Onsager's lower bound for Er¹⁴⁺

Er¹⁴⁺ (xenon-like erbium) has 54 electrons and a fixed nucleus, with H = Σᵢ(−½∇ᵢ² − 68/rᵢ) + W (continuum, nonrelativistic, atomic units), where W sums 1/rᵢⱼ over 1431 pairs. Bound its lowest energy E by replacing W with a one-electron potential.

Bounds are rounded outwards (lower ones down, upper ones up). Gaps and percentages come from the printed numbers.

The Hartree–Fock determinant [Kr] 4d¹⁰ 4f⁸ ⁷F gives E ≤ −12436. Its repulsion, 4129, is a spherical Hartree energy of 4383 less X = 254 for exchange and self-interaction. Dropping W leaves hydrogenic shells with 2, 8, 18 and 26 electrons, so E ≥ −68²(2/2 + 8/8 + 18/18 + 26/32) = −17629.

Smear each electron into a unit cloud ∝ exp(−|x − xᵢ|²/s²). By Newton's theorem two clouds repel by at most 1/rᵢⱼ, and the 54 clouds minus any screening charge σ have positive Coulomb energy, a square that we drop. If σ is a sum of Gaussians with charges q and radii a,

W ≥ Σᵢu(rᵢ) − D,  u(r) = Σq erf(r/√(a² + s²))/r − 1/(√(2π)s),  D = ΣΣqq′/√(π(a² + a′²)).

The electrons are now independent, so E is at least the sum of the 54 lowest levels of −½∇² − 68/r + u, less D. One Gaussian, with q = 43.3, a = 0.2 and s = 0.062, makes u = 43.3 erf(r/√0.043844)/r − 1/(0.062√(2π)) and D = 43.3²/(0.2√(2π)) ≤ 3739.87. Sturm counts bound the levels from below, per electron: 1s² −2086.24, 2s² −366.07, 2p⁶ −362.00, 3s² −91.67, 3p⁶ −86.10, 3d¹⁰ −73.40, 4s² −40.62, 4p⁶ −38.18, 4d¹⁰ −33.20, 4f⁸ −26.11, so E ≥ −9361.76 − 3739.87 ≥ −13102.

Mean radii run from 0.022 to 0.60, so let each electron take, at each r, the allowed s that makes u largest. Each row refits the parameters (the first four rows start from the later ones), and its gap is measured from −12436.

Gaussians in σ | total charge | allowed widths | E ≥ | gap | gap/X | seconds
1 | 43.3 | 0.062 | −13102 | 666 | 2.62 | 0.5
4 | 53.6 | 0.052 | −12899 | 463 | 1.82 | 0.5
4 | 53.6 | 0.032, 0.1 | −12753 | 317 | 1.25 | 0.9
4 | 54.02 | 0.026, 0.059, 0.15 | −12712 | 276 | 1.09 | 0.7
1 | 43 | all | −12967 | 531 | 2.09 | 0.4
2 | 52.1 | all | −12705 | 269 | 1.06 | 0.4
3 | 53.7 | all | −12680 | 244 | 0.961 | 1
4 | 53.5 | all | −12678 | 242 | 0.953 | 2

Of the first row's gap, more Gaussians alone remove 30%, free widths alone 20%, and both 64%.

With the single width 0.052, (q, a) = (1.2, 0.051), (5.7, 0.074), (17.3, 0.16), (29.4, 0.49) gives D ≤ 4068.76 and, per electron, the lower bounds 1s² −2050.03, 2s² −348.66, 2p⁶ −340.11, 3s² −89.73, 3p⁶ −83.82, 3d¹⁰ −70.45, 4s² −31.02, 4p⁶ −28.50, 4d¹⁰ −23.46, 5s² −17.54, 4f⁶ −17.07, so E ≥ −8830.06 − 4068.76 ≥ −12899.

The last row's (q, a) = (1.7, 0.022), (6.3, 0.063), (16.4, 0.17), (29.1, 0.47) gives D ≤ 4293.70 (the unrounded sum of self-energies near 52.4, 251, 631, 719 and cross terms near 181, 184, 119, 643, 436, 1077). At a few radii, with one term for each Gaussian and the smeared electron's self-energy last, adding the terms as rounded:

r | best s | u(r) | screened charge 68 − ru
0.01 | 0.015 | 69 + 109 + 108 + 70 − 27 = 329 | 64.7
0.02 | 0.017 | 59 + 106 + 108 + 70 − 23 = 320 | 61.6
0.05 | 0.026 | 32.7 + 88.3 + 104.6 + 69.5 − 15.3 = 279.8 | 54.0
0.1 | 0.041 | 17.0 + 59.2 + 95.3 + 68.6 − 9.7 = 230.4 | 45.0
0.2 | 0.068 | 8.5 + 31.4 + 72.0 + 65.3 − 5.9 = 171.3 | 33.7
0.5 | 0.15 | 3.40 + 12.60 + 32.74 + 49.37 − 2.66 = 95.45 | 20.3
1 | 0.35 | 1.70 + 6.30 + 16.40 + 28.64 − 1.14 = 51.90 | 16.1

Its lowest levels, beside those of the bare nucleus:

subshell | electrons | −68²/2n² | level ≥ | running sum
1s | 2 | −2312 | −1997.21 | −3994.42
2s | 2 | −578 | −335.85 | −4666.12
2p | 6 | −578 | −322.49 | −6601.06
3s | 2 | −257 | −84.92 | −6770.90
3p | 6 | −257 | −78.66 | −7242.86
3d | 10 | −257 | −66.72 | −7910.06
4s | 2 | −145 | −25.91 | −7961.88
4p | 6 | −145 | −23.29 | −8101.62
4d | 10 | −145 | −18.46 | −8286.22
4f | 8 | −145 | −12.14 | −8383.34

So E ≥ −8383.34 − 4293.70 ≥ −12678, and the gap of 242 is 1.9% of the upper bound's size and 5.9% of the repulsion. Deleting each Gaussian in turn, without refitting, costs 55, 338, 879 and 829.

Evaluating each step in the determinant splits the gap (uncertified):

source | first row | last row
smearing | 275 | 105
square: clouds about their spherical mean | 186 | 132
square: that mean minus σ | 178 | 1
the rest: orbital relaxation, mesh and rounding | 27 | 4

The hole energy, u minus the potential of σ, stands in for exchange. Per electron:

orbital | ⟨r⟩ | s there | exchange | hole energy | ratio
1s | 0.022 | 0.018 | −23.7 | −35.8 | 1.5
2s | 0.094 | 0.039 | −9.63 | −16.7 | 1.7
2p | 0.080 | 0.035 | −9.55 | −18.7 | 2.0
3s | 0.24 | 0.079 | −4.70 | −8.57 | 1.8
3p | 0.23 | 0.076 | −4.56 | −8.98 | 2.0
3d | 0.20 | 0.068 | −4.37 | −9.40 | 2.2
4s | 0.54 | 0.16 | −2.33 | −4.27 | 1.8
4p | 0.55 | 0.17 | −2.18 | −4.25 | 1.9
4d | 0.57 | 0.17 | −1.88 | −4.08 | 2.2
4f | 0.60 | 0.18 | −1.60 | −3.65 | 2.3

Summed over the determinant's electrons, hole energies overshoot exchange by 24, 69, 85 and 55 in shells n = 1, 2, 3 and 4. The gap is 22 times the 4f orbital's binding energy, 11.1, far too coarse for ionization energies.